Extended Bose–Hubbard model on the tetragonal lattice at fixed chemical potential: moment bootstrap

Each site of the infinite tetragonal lattice (square layers directly above one another) holds any number of bosons, n = b†b. A site has 4 in-plane bonds and 2 interlayer bonds.
H = −Σ_in-plane (b_i†b_j + h.c.) − ¼ Σ_interlayer (b_i†b_j + h.c.) + 3 Σ_in-plane n_i n_j + ¾ Σ_interlayer n_i n_j + 20 Σ n_i(n_i − 1) − 34 Σ n_i.
Bound e, the lowest energy per site over all particle numbers.

Bounds and proved ranges are rounded outwards (lower ends down, upper ends up). Gaps come from the rounded bounds.

For a first lower bound, dropping (b_i − b_j)†(b_i − b_j) ≥ 0 and n_i n_j ≥ 0 from every bond leaves 20n(n − 1) − (77/2)n on each site. For n = 0, 1, 2, … this convex function starts 0, −77/2, −37, 9/2, so e ≥ −77/2.

Trial states give the upper bounds −109/4 from mean-field theory, which has n = 1; −27.358 from a product of clusters of 4 sites. A pair gas starts from n = 1 everywhere, with energy −27.25. Exciting a bond to the normalized first-order correction to its two sites costs Δ = 37 and 157/4, with matrix element τ = 2 and 1/2 on in-plane and interlayer bonds. Let ψ be the square root of a distribution that excites disjoint bonds with weight y² each, y = 0.053 and 0.012. As ψ ≥ 0 and no off-diagonal element of H is positive, other hops can be dropped, and a bond that is excited with probability w adds at most w(Δ − 2τ/y). The monomer–dimer recursion gives w ≥ 0.002753 and 0.0001407. With 2 and 1 bonds per site that adds at most −0.218, so e ≤ −27.468.

The bootstrap works with the moments of a large periodic lattice's ground state, which stays a ground state when averaged over the space group, complex conjugation and the global phase. Let 1 be a neighbour of site 0 across an in-plane bond and 2 be a neighbour across an interlayer bond, and average over the choices. Then
e = −34⟨n⟩ + 20⟨b†²b²⟩ − 4⟨b₀†b₁⟩ − ½⟨b₀†b₂⟩ + 6⟨n₀n₁⟩ + ¾⟨n₀n₂⟩.
Minimizing this under constraints that the ground state obeys gives a lower bound. For any operators O, the matrix ⟨O†O′⟩ is positive (positivity), and ⟨[H, O]⟩ = 0 (stationarity). As no O can lower the energy, the matrix G(O, O′) = ½⟨O†[H, O′] + O′†[H, O]⟩ is positive too (stability). For example,
G(b, b) = 34⟨n⟩ − 40⟨b†²b²⟩ + 4⟨b₀†b₁⟩ + ½⟨b₀†b₂⟩ − 12⟨n₀n₁⟩ − (3/2)⟨n₀n₂⟩
G(b†, b†) = −34 + (119/2)⟨n⟩ + 40⟨b†²b²⟩ − 4⟨b₀†b₁⟩ − ½⟨b₀†b₂⟩ + 12⟨n₀n₁⟩ + (3/2)⟨n₀n₂⟩
G(n, n) = 4⟨b₀†b₁⟩ + ½⟨b₀†b₂⟩
G(b², b²) = 28⟨b†²b²⟩ − 80⟨b†³b³⟩ + 8⟨b₀†²b₀b₁⟩ + ⟨b₀†²b₀b₂⟩ − 24⟨b₀†²b₁†b₀²b₁⟩ − 3⟨b₀†²b₂†b₀²b₂⟩
G(b†b², b†b²) = −6⟨b†²b²⟩ − 86⟨b†³b³⟩ − 40⟨b†⁴b⁴⟩ + 8⟨b₀†²b₀b₁⟩ + ⟨b₀†²b₀b₂⟩ − 12⟨b₀†²b₁†b₀²b₁⟩ − (3/2)⟨b₀†²b₂†b₀²b₂⟩ + 4⟨b₀†³b₀²b₁⟩ + ½⟨b₀†³b₀²b₂⟩ − 12⟨b₀†³b₁†b₀³b₁⟩ − (3/2)⟨b₀†³b₂†b₀³b₂⟩
G(b†², b†²) = −56 + 422⟨n⟩ + 452⟨b†²b²⟩ + 80⟨b†³b³⟩ − 16⟨b₀†b₁⟩ − 2⟨b₀†b₂⟩ + 96⟨n₀n₁⟩ + 12⟨n₀n₂⟩ − 8⟨b₀†²b₀b₁⟩ − ⟨b₀†²b₀b₂⟩ + 24⟨b₀†²b₁†b₀²b₁⟩ + 3⟨b₀†²b₂†b₀²b₂⟩
G(b, b†b²) = −6⟨b†²b²⟩ − 40⟨b†³b³⟩ + 4⟨b₀†²b₀b₁⟩ + ½⟨b₀†²b₀b₂⟩ − 12⟨b₀†²b₁†b₀²b₁⟩ − (3/2)⟨b₀†²b₂†b₀²b₂⟩

The first rung is positivity for the operators 1, b₀², b₀³, and b, b† and n on site 0 and its 6 neighbours. Later rungs add stationarity and stability, which grow with the moments in use, and these groups of operators with their adjoints (not counting any that the first rung has):
hops (12 operators): b_i†b_j, n_j on bonds at site 0
far (36 operators): b within two steps
cubics (62 operators): b_i, n_i b_i, n_i b_j, b_i†b_j² on the hops' bonds
pairs (25 operators): b_i², b_i b_j there
quartics (37 operators): b_i†²b_i², b_i†²b_i b_j, n_i n_j there
integers: ⟨O†(n₀ − m)(n₀ − m − 1)O′⟩ is positive, for m = 0…3 and O of degree 2 or less
Each dual certificate is checked in interval arithmetic. Its residual is controlled by a priori bounds ⟨b†ᵏbᵏ⟩ ≤ 2.0, 1.9, 0.97, 0.25, … for k = 1, 2, …, which follow from G(bᵏ, bᵏ) ≥ 0.

Each row keeps the earlier constraints. Where there was a choice, the first column shows the gap that each candidate would leave, and the best was taken. Gaps to −27.468 are relative to the size of the best trial state's retained hopping energy, which is 0.427.
gap if added | added | moments | largest matrix | e ≥ | gap | seconds (other candidates excluded)
– | first rung | 15 | 8 | −31.984 | 1058% | 0.03
– | stationarity and stability | 46 | 8 | −31.984 | 1058% | 0.02
hops 112%, far 1058%, cubics 152%, pairs 1058%, quartics 1003%, integers 730% | hops | 197 | 20 | −27.948 | 112% | 0.09
far 112%, cubics 63%, pairs 106%, quartics 28%, integers 112% | quartics | 433 | 57 | −27.587 | 28% | 0.4
far 28%, cubics 24%, pairs 28%, integers 25% | cubics | 1329 | 57 | −27.571 | 24% | 5
far 11%, pairs 24%, integers 23% | far | 2025 | 57 | −27.516 | 11% | 19
pairs 11%, integers 10% | integers | 2025 | 57 | −27.511 | 10% | 22
– | pairs | 2025 | 57 | −27.510 | 9.8% | 24
The last rung has 108 stationarity equations. Its gap is 106% without stability, 25% without cubics, 22% without far, 17% without quartics, 15% without hops, 11% without integers, 10% without pairs and 10% without stationarity.

Some optimal moments of the first and last rungs follow. They are uncertified, and quantities at an optimum use their unrounded values. Extremizing a moment on the last rung, with the energy held below the best trial state's, proves a range for it. A dash marks a first-rung moment that isn't in e, or a range that wasn't calculated.
moment | first rung | last rung | proved range
⟨n⟩ | 1.093 | 1.001 | 0.994 to 1.007
⟨b†²b²⟩ | 0.102 | 0.021 | 0.010 to 0.032
⟨b₀†b₁⟩ | 1.093 | 0.148 | 0.098 to 0.175
⟨b₀†b₂⟩ | 1.093 | 0.057 | –
⟨n₀n₁⟩ | 1.196 | 0.997 | –
⟨b†³b³⟩ | – | 0.00004 | –
At the last optimum, G(b, b†b²)² ≤ G(b, b) G(b†b², b†b²) reads 0.0135² ≤ 20.4 × 0.314. The bounds leave open whether the density is exactly 1. In all, −27.510 ≤ e ≤ −27.468. Fitted to the last rung's moments, the operator A ≈ b₀ + 11.9n₀b₀ − 2.02 Σ_in-plane b_j + 0.13 Σ_interlayer b_j + 1.34n₀ Σ_in-plane b_j − 0.27n₀ Σ_interlayer b_j − 1.38 Σ_in-plane n_j b_j + 0.72 Σ_interlayer n_j b_j has ⟨A†A⟩ = 0.089 before rounding, against 1.0 for its first term alone, so its square is a nearly tight constraint.

With stationarity, stability, hops, quartics and cubics added, at other chemical potentials:
coefficient of Σ n | e ≥ | trial state's e | ⟨n⟩
−14 | −8.46 | −7.88 | 0.55 to 0.95
−24 | −17.64 | −17.46 | 0.949 to 1.006
−44 | −37.70 | −37.46 | 0.99 to 1.23
−54 | −50.21 | −49.23 | 1.16 to 1.59